A particle in a convex triangle

The vertices are A(0, 0), B(9, 2) and C(3, 7). Bound the lowest eigenvalue λ of the continuum −∇² with hard walls.

Bounds are rounded outwards (lower ones down, upper ones up), and mean energies are rounded up. Gaps come from the printed bounds.

Each side has a linear function d that vanishes on it, and a point's distance from it is d/|∇d|.

side | function | length | value at (4, 3) | length/distance
AB | d₁ = 9y − 2x | √85 | 19 | 85/19
BC | d₂ = 57 − 5x − 6y | √61 | 19 | 61/19
CA | d₃ = 7x − 3y | √58 | 19 | 58/19

The area is S = 28.5, the perimeter P = 24.646, and the last column adds up to Q = 10.737. As d₁ + d₂ + d₃ = 57, the inradius is R ≤ 57/(√85 + √61 + √58) ≤ 2.313. With j = 2.4048255… the first zero of J₀, the classical inequalities for convex regions give:

name | inequality | bound
Hersch | λ ≥ (π/2R)² | 0.4611
Makai | λ ≥ (πP/4S)² | 0.4612
Faber–Krahn | λ ≥ πj²/S | 0.6374
Pólya–Szegő | λ ≤ j²Q/2S | 1.090
Pólya | λ ≤ (πP/2S)² | 1.846

Next, |∇ψ|² = (7/88)(∂xψ − 3∂yψ)² + (1/24)(3∂xψ − ∂yψ)² + (2/33)(3∂xψ + 2∂yψ)². The longest chords in these directions are (57/29)×(1, −3) (between C and (144/29, 32/29)), (19/8)×(3, −1) (between B and (15/8, 35/8)) and (19/9)×(3, 2) (between A and (19/3, 38/9)). On a chord t×v, the squared derivative along v costs at least π²/t², so λ ≥ π²(5887/285912 + 8/1083 + 54/3971) ≥ 0.4103.

Barta's bound is the infimum of −∇²φ/φ for a positive φ. With φ = d₁ d₂ d₃ that ratio is

88/(d₁d₂) + 82/(d₁d₃) + 34/(d₂d₃).

Exact Bernstein coefficients on 17 triangles show it to be at least 0.551. At (3.9, 3.4), where d = (22.8, 17.1, 17.1), it is 0.5523. This bound is below Faber–Krahn's.

Crouzeix–Raviart elements prove λ₂ ≥ 1.75, so Temple's bound is mean − variance/(1.75 − mean). The trial states are d₁d₂d₃ times a polynomial. The mean energy and variance below belong to the polynomial that is best for Temple, and Rayleigh's upper bound has its own.

degree | terms | mean | variance | Temple | Rayleigh | gap/Rayleigh | time
0 | 1 | 0.87904 | 0.36602 | 0.4587 | 0.87904 | 48% | 6 ms
1 | 3 | 0.86581 | 0.30533 | 0.5204 | 0.8656 | 40% | 7 ms
2 | 6 | 0.8188 | 0.00988 | 0.8081 | 0.8151 | 0.86% | 9 ms
4 | 15 | 0.813695 | 0.00014 | 0.81354 | 0.81367 | 0.016% | 10 ms
6 | 28 | 0.8136605 | 1.4×10⁻⁵ | 0.813645 | 0.8136601 | 0.0019% | 30 ms
8 | 45 | 0.8136599 | 3.6×10⁻⁶ | 0.8136560 | 0.8136599 | 0.00048% | 40 ms

Lehmann–Goerisch with 331 quintic finite-element functions gives 0.813659821 ≤ λ ≤ 0.813659872.